7 repelling beads joined by 8 springs

Classical beads a to g move in three dimensions. Each of the springs ab, bc, be, cd, cg, de, df, fg has the energy r²/2, and each of the 21 pairs of beads adds 1/r², r being their distance. Springs can cross. Enclose the lowest energy E₀.

Bounds are rounded outwards (lower ones down, upper ones up), the best c down, and energies in other dimensions up. Gaps come from the printed bounds.

For any w > 0, 1/r² ≥ m(w) − wr²/2 with m = √(2w), and equality at w = 2/r⁴. Giving each pair a weight w leaves Σ m(w) plus a quadratic form in the positions, with the matrix Ω = L − L(w), where L is the springs' graph Laplacian and L(w) that of the weights. So Ω ⪰ 0 proves E₀ ≥ Σ m(w).

Equal weights. The degrees are 1, 3, 3, 3, 2, 2, 2, and det(λ − L) = λ(λ − 3)(λ² − 5λ + 5)(λ³ − 8λ² + 16λ − 7). Its lowest nonzero root, 0.6086, must cover the eigenvalue 7w of L(w), so w = 0.08694 (rounded down) and E₀ ≥ 8.75.

Paths. There are 8, 8, 4, 1 pairs at graph distances D = 1, 2, 3, 4. Try w = c/D⁴. By Cauchy–Schwarz a pair's r² is at most D times the sum of r² along a shortest path, so it loads each spring there by c/D³, shared equally among such paths. The loads, divided by c, are
bc: 1 + 3/8 + (5/2)/27 + (2/3)/64 = 1.478
ab: 1 + 2/8 + 2/27 + 1/64 = 1.3397
cg: 1 + 2/8 + 2/27 + (1/3)/64 = 1.3293
de: 1 + 2/8 + (3/2)/27 + (1/3)/64 = 1.3108
be cd: 1 + 2/8 + (7/6)/27 + (1/3)/64 = 1.2984
df: 1 + 2/8 + 1/27 + (2/3)/64 = 1.2975
fg: 1 + 1/8 + (2/3)/27 + (1/3)/64 = 1.1549
Loads up to 1 keep Ω ⪰ 0, so c ≈ 0.6766. The unrounded c gives m ≈ 1.1633, 0.2908, 0.1293, 0.0727 and E₀ ≥ 12.22. Testing Ω directly allows c = 0.7691, for 13.03.

Free weights. E is convex in the Gram matrix of the beads, so its minimum in 6 dimensions is easy to find, and its unrounded distances give the best w, here rounded down.
pairs | D | r | w | m
ab | 1 | 1.292 | 0.716 | 1.19666
bc | 1 | 1.375 | 0.559 | 1.05736
be | 1 | 1.313 | 0.672 | 1.15931
cd | 1 | 1.314 | 0.67 | 1.15758
cg | 1 | 1.321 | 0.656 | 1.14543
de | 1 | 1.305 | 0.689 | 1.17388
df | 1 | 1.309 | 0.681 | 1.16705
fg | 1 | 1.262 | 0.787 | 1.25459
ac | 2 | 2.529 | 0.0488 | 0.31241
ae | 2 | 2.397 | 0.0605 | 0.34785
bd | 2 | 1.962 | 0.135 | 0.51962
bg | 2 | 2.696 | 0.0378 | 0.27495
ce | 2 | 1.787 | 0.196 | 0.62610
cf | 2 | 1.861 | 0.166 | 0.57619
dg | 2 | 1.820 | 0.182 | 0.60332
ef | 2 | 2.613 | 0.0429 | 0.29292
ad | 3 | 3.251 | 0.0178 | 0.18868
ag | 3 | 3.802 | 0.00956 | 0.13828
bf | 3 | 3.030 | 0.0237 | 0.21772
eg | 3 | 2.868 | 0.0295 | 0.24290
af | 4 | 4.299 | 0.00585 | 0.10817
Ω has the diagonal 0.141, 0.857, 0.704, 0.625, 0.31, 0.294, 0.298, and exact elimination finds only the positive pivots 0.141, 0.286, 0.277, 0.459, 0.001, 0.004. So E₀ ≥ 13.7609. Weights of 14 digits (<0.01 s) give 13.768318, and with the best of 150 descents in 3D,
13.768318 ≤ E₀ ≤ 13.768319.

Relative to the upper bound, the gap is 36% with equal weights, 11% with paths, 5.4% with the best c and under 0.0001% with free weights. The relaxed optimum spans 2 dimensions (numerically), with Σx² = 13.2, 3.20 along its principal axes. In a ground state the form ½ Σ Ω_ij x_i·x_j of the 14-digit weights can't exceed their gap, 1×10⁻⁶. Past its lowest 3, the eigenvalues of that Ω exceed 0.19, so the squared distances from a plane sum to at most 2×10⁻⁵. In 1D the best found is 17.534.